The vorticity at which a superconducting disc nucleates in a uniform field

The linearized Ginzburg–Landau operator H = (−i∇ − A)² − 6r² acts on the continuum disc r < 1, with ∂ψ/∂r = −2ψ at r = 1. The field is B = 4, plus a line of 0.25 flux quanta at the centre, where ψ vanishes, so A_φ = 0.25/r + 2r. Which angular factor e^(imφ) has the lowest level E, and what is E?

Bounds are rounded outwards (lower ones down, upper ones up). Gaps come from the printed numbers.

The enclosed flux is Φ = 0.25 + 2r² quanta, and sector m has the potential (m − Φ)²/r² − 6r². Since 0.25 ≤ Φ ≤ 2.25, any m < 0 or m > 3 has a higher potential everywhere than the nearer of those two, and can't be lowest. Put x = r² and write the radial function as r^|m − 0.25| f(x). For f > 0 obeying the boundary conditions, a sector's lowest level lies within the range of Hf/f (Barta). When its numerator and denominator are expanded in x^j(1 − x)^(n − j), with n the larger degree, Hf/f is a weighted mean of the ratios of their coefficients. Numerical solutions suggest separating the sectors at 3.

m = 1: Hf = −4x f″ − 7f′ − (3 + 2x)f, with f′(1) = −(11/8)f(1).
  f = 22 − 17x + 3x², f′ = −17 + 6x,
  Hf/f = (53 − 59x + 25x² − 6x³)/(22 − 17x + 3x²).
The ratios are 53/22 ≈ 2.41, 100/49 ≈ 2.04, 66/35 ≈ 1.89, 13/8 ≈ 1.63, all below 3.

m = 0: Hf = −4x f″ − 5f′ + (1 − 2x)f, with f′(1) = −(9/8)f(1).
  f = 17 − 9x, f′ = −9,
  Hf/f = (62 − 43x + 18x²)/(17 − 9x).
The ratios are 62/17 ≈ 3.65, 81/25 ≈ 3.24, 37/8 ≈ 4.63, all above 3.

m = 2: Hf = −4x f″ − 11f′ − (7 + 2x)f, with f′(1) = −(15/8)f(1).
  f = 29 − 27x + 6x², f′ = −27 + 12x,
  Hf/f = (94 − 49x + 12x² − 12x³)/(29 − 27x + 6x²).
The ratios are 94/29 ≈ 3.24, 233/60 ≈ 3.88, 196/39 ≈ 5.03, 45/8 ≈ 5.63, all above 3.

m = 3: Hf = −4x f″ − 15f′ − (11 + 2x)f, with f′(1) = −(19/8)f(1).
  f = 34 − 33x + 7x², f′ = −33 + 14x,
  Hf/f = (121 + 29x − 11x² − 14x³)/(34 − 33x + 7x²).
The ratios are 121/34 ≈ 3.56, 392/69 ≈ 5.68, 410/43 ≈ 9.53, 125/8 ≈ 15.63, all above 3.

So the ground state has m = 1. Polynomials fitted to flatten Hf/f about the numerical energies, checked exactly, for it and for m = 0, which lies about 1.68 higher:
degree | E ≥ | E ≤ | m = 0 level ≥ | ≤ | E's gap/splitting | seconds
3 | 2.014 | 2.046 | 3.700 | 3.714 | 0.019 | 0.01
4 | 2.02845 | 2.02869 | 3.7058 | 3.7070 | 1.4e-4 | 0.02
6 | 2.02857401 | 2.02857425 | 3.7064295 | 3.7064308 | 1.4e-7 | 0.02

The candidate sectors' lowest levels are about 3.706 (m = 0), 2.029 (m = 1), 4.486 (m = 2) and 9.257 (m = 3).

The lowest sector as B is scaled, with the flux line fixed:
factor | m | lower | upper
0.3 | 0 | 1.3572 | 1.3573
0.55 | 1 | 1.9433 | 1.9434
0.85 | 1 | 1.9124 | 1.9125
1 | 1 | 2.0285 | 2.0286
1.1 | 1 | 2.1525 | 2.1526
So E is lower at factor 0.85 than at 0.55, although the field is stronger.